Two-dimensional H in a trap and in an electric field of 0.06, odd in x: a short moment bootstrap, with its complete proof

An electron moves in the xz plane at distance r from a nucleus of charge 1 fixed at the origin. A harmonic trap of frequency 0.1 is centred on the origin. An electric field of 0.06 is parallel to z. E is the lowest level that is odd in x. In atomic units
  H = −∇²/2 + V, with V = −1/r + 3z/50 + r²/200.
A large variational calculation gives a computed E, which guides the searches but is not used in the proofs. The task is to bound E from both sides without a basis set, by a proof that can be checked by hand.

The configurations are |z| ≤ r. The lowest state is unique and has no nodes beyond those that its symmetry forces, so it is χ times a function of r and z, where χ = x. As ∇²χ = 0, ∇²(χf) = χΔf, where Δf = ∇²f + 2∇χ·∇f/χ. Then
  |∇r|² = 1, |∇z|² = 1, ∇r·∇z = z/r, Δr = 3/r, Δz = 0.

Let ψ be the lowest state, ⟨X⟩ the mean of X with weight |ψ|², and g = ∇ ln(ψ/χ). For any function f, ⟨f(H − E)⟩ = 0, which after integrating by parts reads
  ⟨f|g|²/2 + f(V − E) − Δf/4⟩ = 0.
For any vector field Y, integrating by parts gives
  ⟨Y·g + div Y/2⟩ = 0,
where div includes the weight |χ|², so that div(h∇v) = ∇h·∇v + hΔv. Here Y and ∇f must stay bounded near the charges, have no jumps, and grow at most like a power, so that no boundary term is left. The bootstrap keeps a few of these identities, forgets that they come from a wave function, and allows any probability distribution of the configuration and of g that satisfies them. The bound is the lowest energy of any allowed distribution. An identity that this distribution already satisfies can't improve it alone. One that it violates may not either, if other distributions tie with it. To prove a bound, add the identities with multipliers, so that f and Y become sums, and κ multiplies the virial theorem, ⟨|g|²/2 − V′/2⟩ = 0, where V′ is the derivative of V with respect to a dilation, which multiplies each term by its degree in length. Completing the square in g gives
  ⟨f(V − E) − κV′/2 − Δf/4 + div Y/2 − |Y|²/(2(f + κ))⟩ ≤ 0, provided that f ≥ 0 and f + κ ≥ 0.
So if the function in these brackets is nowhere negative with E₀ in place of E, then (E − E₀)⟨f⟩ ≥ 0, and E ≥ E₀. “Proved” means that this was verified rigorously for all configurations by Bernstein subdivision. Proved bounds are rounded outwards. Limits are for ε → 0⁺, and a vanishing probability can still add to a mean that is large there. The distributions are rounded, so they meet even the kept identities only to within about 3% of their terms.

Each round scans a list of 18 simple identities for single additions, taking each f with its matching Y. It also looks for groups, by adding all the identities up to some degree and, if they gain, dropping the least useful in turn. It sets aside additions that gain too little, are numerically doubtful, or would bring more than 6 new identities or 11 in all. Of the rest it keeps the one with the largest estimate of ln(old gap/new gap)/(n + 1), even if another has a better bound. Here n is the number of identities added, and the gap is to the computed E. Any other additions shown are picked afterwards, and only if their bounds are worse and don't nearly tie. The tests on the distributions also come afterwards, and play no part in the choice.

Start with (1) and (2):
  (1) f = 1: ⟨|g|²⟩/2 − ⟨1/r⟩ + 3⟨z⟩/50 + ⟨r²⟩/200 − E = 0.
  (2) Y = ∇r: ⟨∇r·g⟩ + 3⟨1/r⟩/2 = 0.
With f = 1 and Y = 0.67∇r, E ≥ −0.404 is proved.
The allowed distribution with the lowest energy is about this one (computed), which no wave function has:
  probability 1 at r = 6, z = −6 (along −z), with g = −0.67∇r
  probability 0.28ε at r = ε, z = ε (at the origin, along +z), with g = −0.67∇r

Round 1. Some of the candidate identities, tested on this distribution with E = −0.404:
  (3) Y = z∇z: ⟨z∇z·g⟩ + 1/2 = 0.
    Here the left side is −4.02 + 0.50 ≈ −3.52.
  (4) Y = r∇z: ⟨r∇z·g⟩ + ⟨z/r⟩/2 = 0.
    Here the left side is 4.02 − 0.50 ≈ 3.52.
  (5) f = z: ⟨z|g|²⟩/2 − ⟨z/r⟩ + 3⟨z²⟩/50 + ⟨r²z⟩/200 − E⟨z⟩ = 0.
    Here the left side is −1.35 + 1.00 + 2.16 − 1.08 − 2.42 ≈ −1.69.
  (6) Y = z∇r: ⟨z∇r·g⟩ + 2⟨z/r⟩ = 0.
    Here the left side is 4.02 − 2.00 ≈ 2.02.
  (7) The virial theorem, from ⟨[H, G]⟩ = 0 for the generator G of dilations: ⟨|g|²⟩/2 − ⟨1/r⟩/2 − 3⟨z⟩/100 − ⟨r²⟩/200 = 0.
    Here the left side is 0.224 − 0.223 + 0.180 − 0.180 ≈ 0.001.
Adding identities to those kept so far would give (computed):
  (3): E ≥ −0.280
  (4): E ≥ −0.250
  (5) and (6): E ≥ −0.368
  (7): no gain (meaning under about 1% of what is left to gain)
Keep (4). With f = 1 and Y = 0.72∇r + 0.095r∇z, E ≥ −0.251 is proved.
The allowed distribution with the lowest energy is about this one (computed), which no wave function has:
  probability 0.954 at r = 2.8, z = −2.8 (along −z), with g = −0.72∇r − 0.266∇z
  probability 0.046 at r = 10, z = 10 (along +z), with g = −0.72∇r − 0.95∇z

Round 2. Some of the candidate identities, tested on this distribution with E = −0.251:
  (8) Y = ∇z: ⟨∇z·g⟩ = 0.
    Here the left side is 0.356.
  (9) Y = r∇r: ⟨r∇r·g⟩ + 2 = 0.
    Here the left side is −1.98 + 2.00 ≈ 0.02.
  (10) f = r: ⟨r|g|²⟩/2 − 3⟨1/r⟩/4 − 1 + 3⟨rz⟩/50 + ⟨r³⟩/200 − E⟨r⟩ = 0.
    Here the left side is 0.92 − 0.26 − 1.00 − 0.17 + 0.33 + 0.79 ≈ 0.61.
  (6) as above.
    Here the left side is 0.44 − 1.82 ≈ −1.38.
  (7) as above.
    Here the left side is 0.162 − 0.173 + 0.066 − 0.060 ≈ −0.005.
Adding identities to those kept so far would give (computed):
  (8) and (9): E ≥ −0.226
  (9) and (10): E ≥ −0.229
  (9): no gain
  (8): E ≥ −0.234
  (6): E ≥ −0.233
  (7): no gain
Keep (8) and (9). The optimum is near f = 1 and Y = (0.667 + 0.0188r)∇r + (0.0917 + 0.0696r)∇z.
The search goes on, and adds identities in three more rounds. A short proof is then sought for each round in turn, from the last back, and this is the latest round that gives one. The best bound proved along the way, by Bernstein subdivision, is E ≥ −0.21287, with f = 1 + 0.014z + 0.0061r² and Y = (0.6699 + 0.0115r + 0.03z + 0.0113r²)∇r + (0.1174 + 0.06332r − 0.005z − 0.0018r²)∇z.

No short proof is found for E₀ = −0.228 or −0.23, so settle for E₀ = −0.236. Try larger and larger scales for the multipliers, rounding them to whole numbers one at a time and optimizing the rest again. The shortest proof found has f = 60 and Y = (40 + r)∇r + (6 + 4r)∇z. Then
  Δf = 0
  div Y = 120/r + 4 + 4z/r
  |Y|² = (40 + r)² + (6 + 4r)² + 2z(40 + r)(6 + 4r)/r
  U = f(V − E₀) − Δf/4 + div Y/2 = 16.16 + 2z/r + 3.6z + 0.3r²
No term of f is negative, so it remains to show that 2fU ≥ |Y|². Multiply by D = 25r, which is positive:
  2DU = 808r + 100z + 180rz + 15r³
  D|Y|² = 40900r + 12000z + 3200r² + 8300rz + 425r³ + 200r²z
  N = D(2fU − |Y|²) = 7580r − 6000z − 3200r² + 2500rz + 475r³ − 200r²z
Take out squares, and factors that can't be negative in any configuration:
  N = 32(13 − 3r)²(r − z) + 90r(4 − r)² + 592(r − z) + 4r(1 + 22r)(r + z) + 140r + 12r² + 9r³
In the final forms, every term is a product of squares and of factors that are nonnegative in the allowed ranges, so N ≥ 0 everywhere, and E ≥ −0.236.

For an upper bound, try ψ = χP exp(−S), with S = αr and P a polynomial. With the parameters optimized (computed), a constant polynomial gives −0.1747. Add up to three more terms, one at a time, for as long as each closes at least 5% of the gap to the computed E and leaves the working short.
For the first of them, eight candidates are tried. The best, and a few of those that do clearly worse, would give:
  r²z: −0.1875
  z: −0.2040
  rz: −0.1979
Keep z.
The other seven are tried for the next term, and are listed in the same way:
  r²: −0.2042
  r: −0.2040
  z²: −0.2075
  rz²: −0.2059
  rz: −0.2040
Keep z².
The other six are tried for the next term, and are listed in the same way:
  r²z: −0.2084
  r²: −0.2096
  r³: −0.2093
Keep r².

Take S = 2r/3 and P = 84 − 20z + 3z² − r². By the variational principle E ≤ ⟨WP² + |∇P|²/2⟩/⟨P²⟩, where ⟨X⟩ is now the mean of X with weight |χ|² exp(−2S). Here
  W = V + ΔS/2 − |∇S|²/2 = −2/9 + 3z/50 + r²/200
  P² = 7056 − 3360z − 168r² + 904z² + 40r²z − 120z³ + r⁴ − 6r²z² + 9z⁴
  |∇P|²/2 = 200 − 80z + 2r² + 6z²
Averaged over directions with weight |χ|², z → 0, z² → r²/4, z³ → 0, z⁴ → r⁴/8 and z⁵ → 0. The radial integral has the weight r³, with r from 0 to ∞. Every integrand is then a polynomial times an exponential, and ∫rⁿ exp(−kr) = n!/kⁿ⁺¹.
With the exact means, ⟨P²⟩ ≈ 7874.6 and ⟨WP² + |∇P|²/2⟩ ≈ −1649.7, which proves E ≤ −0.2094.

Together, −0.236 ≤ E ≤ −0.2094, a window of 0.0266.